Ternary alloy on the diamond lattice: how to share the energy among clusters

The infinite diamond lattice has sites (0,0,0), (1,1,1), repeated with periods (2,2,0), (2,0,2) and (0,2,2), with metric R² = x² + y² + z². Each site holds an atom X, Y or Z. An X or Y has the energy −μ, and a pair of them has V, labelled by its symmetry class and species. Z has no energy.

class | R² | example | pairs per site
1 | 3 | (0,0,0) to (1,1,1) | 2
3 | 11 | (0,0,0) to (−3,1,1) | 6

Bound the ground-state energy per site, E₀, for (V₁_XX, V₁_YY, V₁_XY, V₃_XX, V₃_YY, V₃_XY, μ_X, μ_Y) = (5, −3, 4, 1, 1, 1, 6, 1), (8, −5, 2, 2, 2, −1, 1, 13) and (3, 2, 1, −2, −2, −1, 3, 1).

With θ and P the fractions of sites and of ordered pairs that hold those species, the energy per site is E = 2V₁_XX P₁_XX + 2V₁_YY P₁_YY + 4V₁_XY P₁_XY + 6V₃_XX P₃_XX + 6V₃_YY P₃_YY + 12V₃_XY P₃_XY − μ_X θ_X − μ_Y θ_Y. If a cluster's energy ε averages to E over its symmetry images, then E₀ ≥ min ε. Equal shares divide each coefficient by the number of such terms in the cluster. Optimized shares, from a linear program, move weight between terms that are congruent under the lattice's symmetries. Consistent marginals also allow differences of congruent products that are not in H, which average to zero too. Every bound is checked exactly on all states. The clusters need not be nested, and a site's letter also stands for its value.

sites | cluster | terms in θ_X, θ_Y, P₁_XX, P₁_YY, P₁_XY, P₃_XX, P₃_YY, P₃_XY | states up to symmetry
4 | a (2,−2,0), b (0,0,0), c (3,−1,1), d (1,1,1) | 4, 4, 2, 2, 4, 2, 2, 4 | 27
6 | a (1,−1,−1), b (2,−2,0), c (0,0,0), d (3,−1,1), e (1,1,1), f (2,0,2) | 6, 6, 6, 6, 12, 3, 3, 6 | 92
8 | a (1,−1,−1), b (3,1,−1), c (2,−2,0), d (0,0,0), e (3,−1,1), f (1,1,1), g (0,−2,2), k (2,0,2) | 8, 8, 6, 6, 12, 9, 9, 18 | 771

The 4-site cluster can be checked by hand. The table below lists its states up to symmetry, with their sums of the terms in θ_X, θ_Y, P₁_XX, P₁_YY, P₁_XY, P₃_XX, P₃_YY, P₃_XY, and their energies.
For (5, −3, 4, 1, 1, 1, 6, 1), equal shares for (θ_X, θ_Y, P₁_XX, P₁_YY, P₁_XY, P₃_XX, P₃_YY, P₃_XY) are (−3/2, −1/4, 5, −3, 4, 3, 3, 3), which gives ε₁ ≥ −7/2.
For (8, −5, 2, 2, 2, −1, 1, 13), equal shares are (−1/4, −13/4, 8, −5, 2, 6, 6, −3), which gives ε₂ ≥ −59/4.
For (3, 2, 1, −2, −2, −1, 3, 1), equal shares are (−3/4, −1/4, 3, 2, 1, −6, −6, −3), which gives ε₃ ≥ −12.

abcd | sums of its terms | 4ε₁ | 4ε₂ | 4ε₃
ZZZZ | 0, 0, 0, 0, 0, 0, 0, 0 | 0 | 0 | 0
ZZZX | 1, 0, 0, 0, 0, 0, 0, 0 | −6 | −1 | −3
ZZZY | 0, 1, 0, 0, 0, 0, 0, 0 | −1 | −13 | −1
ZZXX | 2, 0, 0, 0, 0, 0, 0, 0 | −12 | −2 | −6
ZZXY | 1, 1, 0, 0, 0, 0, 0, 0 | −7 | −14 | −4
ZZYY | 0, 2, 0, 0, 0, 0, 0, 0 | −2 | −26 | −2
ZXZX | 2, 0, 1, 0, 0, 0, 0, 0 | 8 | 30 | 6
ZXZY | 1, 1, 0, 0, 1, 0, 0, 0 | 9 | −6 | 0
ZXXZ | 2, 0, 0, 0, 0, 1, 0, 0 | 0 | 22 | −30
ZXXX | 3, 0, 1, 0, 0, 1, 0, 0 | 14 | 53 | −21
ZXXY | 2, 1, 0, 0, 1, 1, 0, 0 | 15 | 17 | −27
ZXYZ | 1, 1, 0, 0, 0, 0, 0, 1 | 5 | −26 | −16
ZXYX | 2, 1, 1, 0, 0, 0, 0, 1 | 19 | 5 | −7
ZXYY | 1, 2, 0, 0, 1, 0, 0, 1 | 20 | −31 | −13
ZYZY | 0, 2, 0, 1, 0, 0, 0, 0 | −14 | −46 | 6
ZYXX | 2, 1, 0, 0, 1, 0, 0, 1 | 15 | −19 | −15
ZYXY | 1, 2, 0, 1, 0, 0, 0, 1 | −8 | −59 | −9
ZYYZ | 0, 2, 0, 0, 0, 0, 1, 0 | 10 | −2 | −26
ZYYX | 1, 2, 0, 0, 1, 0, 1, 0 | 20 | 5 | −25
ZYYY | 0, 3, 0, 1, 0, 0, 1, 0 | −3 | −35 | −19
XXXX | 4, 0, 2, 0, 0, 2, 0, 0 | 40 | 108 | −36
XXXY | 3, 1, 1, 0, 1, 1, 0, 1 | 41 | 36 | −30
XXYY | 2, 2, 0, 0, 2, 0, 0, 2 | 42 | −36 | −24
XYXY | 2, 2, 1, 1, 0, 0, 0, 2 | 18 | −40 | −12
XYYX | 2, 2, 0, 0, 2, 1, 1, 0 | 42 | 36 | −48
XYYY | 1, 3, 0, 1, 1, 0, 1, 1 | 19 | −40 | −30
YYYY | 0, 4, 0, 2, 0, 0, 2, 0 | −4 | −44 | −36

For (5, −3, 4, 1, 1, 1, 6, 1), take species X where x ≡ 1 mod 2; otherwise species Z (2-site cell). Its moments (θ_X, θ_Y, P₁_XX, P₁_YY, P₁_XY, P₃_XX, P₃_YY, P₃_XY) are (1/2, 0, 0, 0, 0, 0, 0, 0), so E₀ ≤ −3. The table gives a lowest state of each cluster under equal shares, and its lower bounds. Gaps, in brackets, are relative to the ordering energy (a uniformly random configuration’s energy minus this one’s), 23/9 + 3 = 50/9. Consistent marginals gain nothing over optimized shares on these clusters. An entry “same” repeats the bound to its left.

sites | lowest state | equal | optimized
4 | ZYZY | −7/2 (9.0%) | same
6 | ZXXZZX | −3 | same
8 | YZYYYYZY | −19/4 (32%) | −3

So E₀ = −3. On 8 sites equal shares pick YZYYYYZY, which, averaged over the cluster's symmetries, gives ⟨aʸkʸ⟩ = 1 but ⟨aʸgʸ⟩ = 0 (aˣ is 1 if a holds X, and otherwise 0), although these are congruent.

For (8, −5, 2, 2, 2, −1, 1, 13), take species Z at (1,1,1); species X at (0,0,0), (2,2,0), (2,0,2), (0,2,2); otherwise species Y, with periods (4,4,0), (4,0,4), (0,4,4) (16-site cell). Its moments are (1/4, 11/16, 0, 1/2, 3/16, 0, 3/8, 1/4), so E₀ ≤ −179/16. Gaps, in brackets, are relative to the ordering energy, −16/9 + 179/16 = 1355/144.

sites | lowest state | equal | optimized | marginals
4 | ZYXY | −59/4 (38%) | same | same
6 | ZXXYYY | −77/6 (17%) | same | same
8 | YXYYYYXY | −20 (94%) | −110/9 (11%) | −150/13 (3.7%)

So −150/13 ≤ E₀ ≤ −179/16. On 8 sites equal shares pick YXYYYYXY, which gives ⟨bʸ⟩ = 0 but ⟨aʸ⟩ = 1. On 8 sites optimized shares still allow ZYXXYYYY (2/3), YZYYYYZY (1/9) and YXYYYYXY (2/9), which give ⟨aʸcʸdʸkʸ⟩ = 1/3 but ⟨aʸbʸcʸeʸ⟩ = 1/9.

For (3, 2, 1, −2, −2, −1, 3, 1), take species Y where x + y − z ≡ 0, 5 mod 8; otherwise species X (4-site cell). Its moments are (1/2, 1/2, 1/8, 1/8, 3/8, 3/8, 3/8, 1/8), so E₀ ≤ −39/4. Gaps, in brackets, are relative to the ordering energy, −34/9 + 39/4 = 215/36. Consistent marginals gain nothing over optimized shares on these clusters.

sites | lowest state | equal | optimized
4 | XYYX | −12 (38%) | same
6 | XXYYXX | −11 (21%) | same
8 | XYYYXXXY | −10 (4.2%) | −39/4

So E₀ = −39/4. On 8 sites equal shares pick XYYYXXXY, which gives ⟨aʸkˣ⟩ = 1/2 but ⟨aˣgʸ⟩ = 0.

The linear programs for the two largest clusters took 0.05 s on 6 sites and 0.3 s on 8 sites.